Confining the equilibrium size of ³B₁ in two electrons on three charges 2/3 (isosceles triangle with apex angle 90°)

Two electrons move in the continuum around fixed point charges: X(1) and X(3) are each a distance R from X(2), at an angle of 90°. In atomic units Ĥ = h₁ + h₂ + 1/r₁₂ + C/R, with h = −∇²/2 − (2/3)/r_X(1) − (2/3)/r_X(2) − (2/3)/r_X(3). Here C/R is the centres' exact repulsion, so C is 2·(4/9)/1 + (4/9)/1.414 ≈ 1.203. The point group is C2v, with X(1) at (0, 0.71, −0.24)R, X(2) at (0, 0, 0.47)R and X(3) at (0, −0.71, −0.24)R. E(R) is the lowest level in ³B₁ (transforming like x). Where is its minimum, with the shape held fixed?

Bounds are rounded outwards (lower ones down, upper ones up), C is rounded down in the bound for small R, and each chord's constant term comes from its rounded slope. Gaps and percentages come from the printed numbers, and the gaps are rounded up.

At each size, h is replaced by certified lower bounds on its levels, and 1/r₁₂ by the smaller (Q r₁₂ Q)⁻¹ on a set Q of orbital pairs. That is Bazley's lower bound on E, and it also gives a ρ below the next level. A normalized ψ of K correlated Gaussians gives the upper bound λ, with residual r = (Ĥ − λ)ψ. For a shift c that makes Ĥ + c positive, (Ĥ − E)(Ĥ − ρ)/(Ĥ + c) ≥ 0. This weighted form of Temple's inequality puts E within the gap μ(ρ + c)/(ρ − λ) of λ, for a certified μ ≥ ⟨r|(Ĥ + c)⁻¹|r⟩, rounded up far enough to cover the rounding of λ. An uncertified scan with a small basis locates the well and guides the choice of sizes. At R = 2.37, where ρ = −0.411 and c = 1.923:

K | λ | weighted gap
8 | −0.4429 | 0.00533·1.512/0.0319 ≤ 0.2527
16 | −0.4450 | 0.00105·1.512/0.0340 ≤ 0.0467
32 | −0.44544 | 0.000169·1.512/0.03444 ≤ 0.00742
64 | −0.44550 | 3.22×10⁻⁵·1.512/0.03450 ≤ 0.00142
128 | −0.445517 | 7.02×10⁻⁶·1.512/0.034517 ≤ 0.000308
256 | −0.4455200 | 1.73×10⁻⁶·1.512/0.0345200 ≤ 0.0000758

The well's lowest upper bound is U = −0.4455200, at R = 2.37. Other sizes, each with its own c, can do with fewer Gaussians where they lie well above that:

R | Bazley | ρ | K | λ | weighted gap | best lower bound L | seconds
1 | −0.2165 | −0.179 | 8 | −0.2120 | 0.00524·2.798/0.0330 ≤ 0.4443 | −0.2165 | 17
1.8 | −0.4308 | −0.391 | 64 | −0.42875 | 3.08×10⁻⁵·1.771/0.03775 ≤ 0.00145 | −0.43020 | 25
2.2 | −0.4463 | −0.410 | 256 | −0.4444015 | 1.31×10⁻⁶·1.574/0.0344015 ≤ 0.0000600 | −0.4444615 | 130
2.31 | −0.4474 | −0.411 | 256 | −0.445380 | 2.40×10⁻⁶·1.539/0.034380 ≤ 0.000108 | −0.445488 | 120
2.37 | −0.4473 | −0.411 | 256 | −0.4455200 | 1.73×10⁻⁶·1.512/0.0345200 ≤ 0.0000758 | −0.4455958 | 140
2.44 | −0.4473 | −0.411 | 256 | −0.4453827 | 2.04×10⁻⁶·1.486/0.0343827 ≤ 0.0000882 | −0.4454709 | 120
2.57 | −0.4462 | −0.410 | 256 | −0.4444110 | 1.82×10⁻⁶·1.452/0.0344110 ≤ 0.0000768 | −0.4444878 | 130
3.15 | −0.4347 | −0.413 | 128 | −0.433162 | 7.48×10⁻⁶·1.316/0.020162 ≤ 0.000489 | −0.433651 | 47
6 | −0.3630 | −0.359 | 8 | −0.3587 | no bound | −0.3630 | 17
13 | −0.3478 | −0.349 | 32 | −0.308 | no bound | −0.3478 | 48

Scaling lengths by R turns R²Ĥ into a kinetic energy plus R times a fixed potential, so R²E is concave and lies above its chords. Between sizes a and b, R²(E − U) is therefore at least its own chord less |U|(R − a)(b − R). Give each size with L > U the reach w = R√((L − U)/|U|), rounded down. By Cauchy–Schwarz, E stays above U between two sizes whose reaches add up to more than the step between them:

R | L − U | w | w + next w, against the step
1 | 0.2290200 | 0.716 | 1.049 > 0.8
1.8 | 0.0153200 | 0.333 | 0.44 > 0.4
2.2 | 0.0010585 | 0.107 | 0.1265 > 0.11
2.31 | 0.0000320 | 0.0195 | —
2.37 | −0.0000758 | no reach | —
2.44 | 0.0000491 | 0.0256 | 0.1486 > 0.13
2.57 | 0.0010322 | 0.123 | 0.637 > 0.58
3.15 | 0.0118690 | 0.514 | 3.094 > 2.85
6 | 0.0825200 | 2.58 | 8.66 > 7
13 | 0.0977200 | 6.08 | —

For small R, uniting the centres and dropping the electrons' repulsion (1s 2s, charge 2) gives E ≥ −2.5 + 1.2031/R, which is at least −0.10 up to R = 0.5. Its reach there is 0.44, and 1.156 > 0.5 joins it to R = 1. Over R ≤ 13, then, E is lowest between R = 2.31 and 2.44 (±2.7%), which proves a local minimum. The chords there, rounded down to R²E ≥ 2.4622251 − 2.0949756R and 2.5516151 − 2.1326929R, keep E above −0.445626 and −0.445638, so that minimum is in [−0.445638, −0.4455200]. Reaching R = 13 from there costs at least 0.0977200. The minimum is between 0.0010755 and 0.001194 below separated centres with one 1s electron on a charge 2/3 and one 1s electron on another charge 2/3 (−2/9 − 2/9 = −4/9), a depth known to ±5.2%. Other ways of breaking up, or of changing shape, may lie lower. Bazley's bounds alone first exceed U at R = 1.8 and 3.15, going outwards.